A one-dimensional atom A₂B₂C with contact forces

The real line holds two bosons A of mass 1 and charge −1, two bosons B of mass 4 and charge −1 and a fixed centre C of charge 6. H = Σpᵢ²/2mᵢ + Σgᵢⱼδ(xᵢ − xⱼ) over ten pairs (ħ = 1), with the charges' products g(AA) = 1, g(AB) = 1, g(AC) = −6, g(BB) = 1 and g(BC) = −6. Is A₂B₂C stable, and where is the bottom E of its spectrum?

Decimal bounds, including those on the margin of stability, are rounded outwards (lower ones down, upper ones up). Percentages come from the printed bounds.

A pair of reduced mass μ has the cusp exp(−κ|x|), with κ = −μg: κ(AA) = −1 × 1/2 = −1/2, κ(AB) = −1 × 4/5 = −4/5, κ(AC) = 6 × 1 = 6, κ(BB) = −1 × 2 = −2 and κ(BC) = 6 × 4 = 24. So AC is bound at −½ × 6 × 6 = −18 and BC is bound at −½ × 24 × 6 = −72.

Share each particle's kinetic energy equally among its attractive pairs (one for A, one for B), which then have reduced masses μ(AC) = 1 and μ(BC) = 4. Dropping the AA, AB and BB repulsion leaves E ≥ −Σμg²/2 = −180.

Barta: E is at least the least Hψ/ψ of any positive ψ. The product ψ of the ten cusps cancels every δ, and decays in each gap at the rate a = Σκ of the pairs spanning it. With vᵢ = −∂ᵢ ln ψ/mᵢ, the 16 orderings up to reflection have
ordering | a | v | Hψ/ψ = −Σ½mv² | probability
AABBC | 39/10, 44/5, 162/5, 60 | −39/10, −49/10, −59/10, −69/10, 0 | −3689/20 | 0.0594
AABCB | 39/10, 44/5, 162/5, 102/5 | −39/10, −49/10, −59/10, 0, 51/10 | −565/4 | 0.1748
AACBB | 39/10, 44/5, 224/5, 102/5 | −39/10, −49/10, 0, 61/10, 51/10 | −2921/20 | 0.1264
ABABC | 39/10, 259/10, 162/5, 60 | −39/10, −11/2, −13/2, −69/10, 0 | −3689/20 | 0.0202
ABACB | 39/10, 259/10, 162/5, 102/5 | −39/10, −11/2, −13/2, 0, 51/10 | −565/4 | 0.0594
ABBAC | 39/10, 259/10, 519/10, 60 | −39/10, −11/2, −13/2, −81/10, 0 | −18541/100 | 0.0126
ABBCA | 39/10, 259/10, 519/10, 39/10 | −39/10, −11/2, −13/2, 0, 39/10 | −16021/100 | 0.1939
ABCAB | 39/10, 259/10, 259/10, 102/5 | −39/10, −11/2, 0, 11/2, 51/10 | −541/4 | 0.0743
ABCBA | 39/10, 259/10, 259/10, 39/10 | −39/10, −11/2, 0, 11/2, 39/10 | −13621/100 | 0.1943
ACABB | 39/10, 519/10, 224/5, 102/5 | −39/10, 0, 71/10, 61/10, 51/10 | −637/4 | 0.0214
ACBAB | 39/10, 519/10, 259/10, 102/5 | −39/10, 0, 13/2, 11/2, 51/10 | −637/4 | 0.0371
BAABC | 102/5, 259/10, 162/5, 60 | −51/10, −11/2, −13/2, −69/10, 0 | −18349/100 | 0.0039
BAACB | 102/5, 259/10, 162/5, 102/5 | −51/10, −11/2, −13/2, 0, 51/10 | −14029/100 | 0.0114
BABAC | 102/5, 259/10, 519/10, 60 | −51/10, −11/2, −13/2, −81/10, 0 | −3689/20 | 0.0024
BACAB | 102/5, 259/10, 259/10, 102/5 | −51/10, −11/2, 0, 11/2, 51/10 | −13429/100 | 0.0071
BBAAC | 102/5, 224/5, 519/10, 60 | −51/10, −61/10, −71/10, −81/10, 0 | −3689/20 | 0.0014
The least value, in ABBAC, proves E ≥ −18541/100 = −185.4100. The probabilities go as 1/Πa, halved for ABCBA and BACAB with no separate mirror image, and averaging with their unrounded values gives E ≤ −149.4253.

The v need not be a gradient. Squaring ∂ᵢ + mᵢvᵢ proves E ≥ −max Σ½mv² whenever the separation speeds of two neighbours, before and after their exchange, add up to at least −2g: −2 for AA, −2 for AB, 12 for AC, −2 for BB and 12 for BC. The centre C keeps v = 0. The optimum rounds to this, with v reversed and negated in mirror images.
ordering | v | Σ½mv²
AABBC | −3.32, −4.32, −5.29, −6.29, 0 | 149.9388
AABCB | −3.65, −4.65, −5.81, 0, 5.71 | 150.1929
AACBB | −3.87, −4.87, 0, 6.19, 5.19 | 149.8513
ABABC | −3.42, −4.92, −5.95, −6.25, 0 | 150.08725
ABACB | −3.72, −5.37, −6.21, 0, 5.75 | 150.00005
ABBAC | −3.41, −4.86, −5.86, −7.56, 0 | 150.30925
ABBCA | −3.8, −5.24, −6.24, 0, 4.44 | 149.8672
ABCAB | −4.06, −5.79, 0, 5.79, 5.37 | 149.72585
ABCBA | −4.18, −5.76, 0, 5.76, 4.18 | 150.1828
ACABB | −4.32, 0, 7.13, 5.85, 4.85 | 150.23965
ACBAB | −4.36, 0, 6.21, 5.49, 4.93 | 150.31285
BAABC | −4.55, −5.05, −6.05, −6.22, 0 | 149.8343
BAACB | −4.96, −5.31, −6.31, 0, 5.78 | 150.0261
BABAC | −4.51, −5.06, −5.81, −7.64, 0 | 150.179
BACAB | −5.42, −5.69, 0, 5.69, 5.42 | 149.8817
BBAAC | −4.43, −5.43, −6.68, −7.68, 0 | 150.022
In ABBCA, for instance, AB has −1.44 − 0.56 = −2 with BABCA, BB has 2 × (−1) = −2, BC has 6.24 + 5.76 = 12 with ABCBA and CA has 4.44 + 7.56 = 12 with ABBAC. Hence E ≥ −150.31285.

For an upper bound, let the rate in a gap depend freely on the two groups that it separates: a = 4 for A–AB₂C, 21.1 for B–A₂BC, 58.1 for C–A₂B₂, 8.8 for A₂–B₂C, 26.4 for AB–ABC, 51.3 for AC–AB₂, 45.1 for B₂–A₂C and 32.3 for BC–A₂B.
ordering | probability, rounded to sum to 1 | v | Σ½mv² | contacts Σga
AABBC | 0.0639 | −4, −4.8, −5.875, −6.45, 0 | 171.8 | 4 + 8.8 + 32.3 − 348.6 = −303.5
AABCB | 0.1760 | −4, −4.8, −5.875, 0, 5.275 | 144.2 | 4 + 8.8 − 193.8 − 126.6 = −307.6
AACBB | 0.1261 | −4, −4.8, 0, 6, 5.275 | 147.2 | 4 − 52.8 − 270.6 + 21.1 = −298.3
ABABC | 0.0213 | −4, −5.6, −5.9, −6.45, 0 | 171.3 | 4 + 26.4 + 32.3 − 348.6 = −285.9
ABACB | 0.0587 | −4, −5.6, −5.9, 0, 5.275 | 143.8 | 4 + 26.4 − 193.8 − 126.6 = −290
ABBAC | 0.0134 | −4, −5.6, −6.225, −6.8, 0 | 171.3 | 4 + 26.4 + 51.3 − 348.6 = −266.9
ABBCA | 0.1949 | −4, −5.6, −6.225, 0, 4 | 156.2 | 4 + 26.4 − 307.8 − 24 = −301.4
ABCAB | 0.0718 | −4, −5.6, 0, 5.3, 5.275 | 140.4 | 4 − 158.4 − 158.4 + 21.1 = −291.7
ABCBA | 0.1893 | −4, −5.6, 0, 5.6, 4 | 141.4 | 4 − 158.4 − 158.4 + 4 = −308.8
ACABB | 0.0216 | −4, 0, 6.2, 6, 5.275 | 154.9 | −24 − 307.8 + 45.1 + 21.1 = −265.6
ACBAB | 0.0370 | −4, 0, 6.225, 5.3, 5.275 | 155.2 | −24 − 307.8 + 26.4 + 21.1 = −284.3
BAABC | 0.0040 | −5.275, −5.3, −5.9, −6.45, 0 | 170.3 | 21.1 + 26.4 + 32.3 − 348.6 = −268.8
BAACB | 0.0111 | −5.275, −5.3, −5.9, 0, 5.275 | 142.8 | 21.1 + 26.4 − 193.8 − 126.6 = −272.9
BABAC | 0.0026 | −5.275, −5.3, −6.225, −6.8, 0 | 170.3 | 21.1 + 26.4 + 51.3 − 348.6 = −249.8
BACAB | 0.0068 | −5.275, −5.3, 0, 5.3, 5.275 | 139.4 | 21.1 − 158.4 − 158.4 + 21.1 = −274.6
BBAAC | 0.0015 | −5.275, −6, −6.2, −6.8, 0 | 170.0 | 21.1 + 45.1 + 51.3 − 348.6 = −231.1
The unrounded entries give E ≤ −149.6035, and sums of 3, 8 and 24 such functions, with identical particles told apart and then symmetrized, give −149.6440, −149.7081 and −149.7709 (4.4 s).

Against E ≤ −149.7709, relative gaps are 20% for shared kinetic energy, 24% for Barta and 0.17% for the unrounded v, whose bound is −150.0227 (50 ms). Dropping the AA repulsion lowers that to −152.066. Dropping the AB repulsion lowers that to −165.914. Dropping the BB repulsion lowers that to −161.100. Uncertified, the optimum's multipliers (and the trial state) give probability 0.191 (0.194) to ABBCA, 0.175 (0.185) to ABCBA and 0.180 (0.178) to AABCB, the trial state's three likeliest orderings, while ⟨δ⟩ is 1.86 (1.92) for AA, 3.38 (3.44) for AB, 4.40 (4.39) for AC, 10.33 (10.59) for BB and 22.75 (22.79) for BC.

The same bound on the fragments gives thresholds of at least −142.4015 for A + AB₂C, at least −132.7505 for A₂ + B₂C, at least −96.6463 for B + A₂BC, at least −85.5360 for AB + ABC, −72 for BC + A₂B, at least −33.1877 for B₂ + A₂C, −18 for AC + AB₂ and 0 for C + A₂B₂. So A₂B₂C is stable, by at least 7.3694, or about 4.9% of |E|.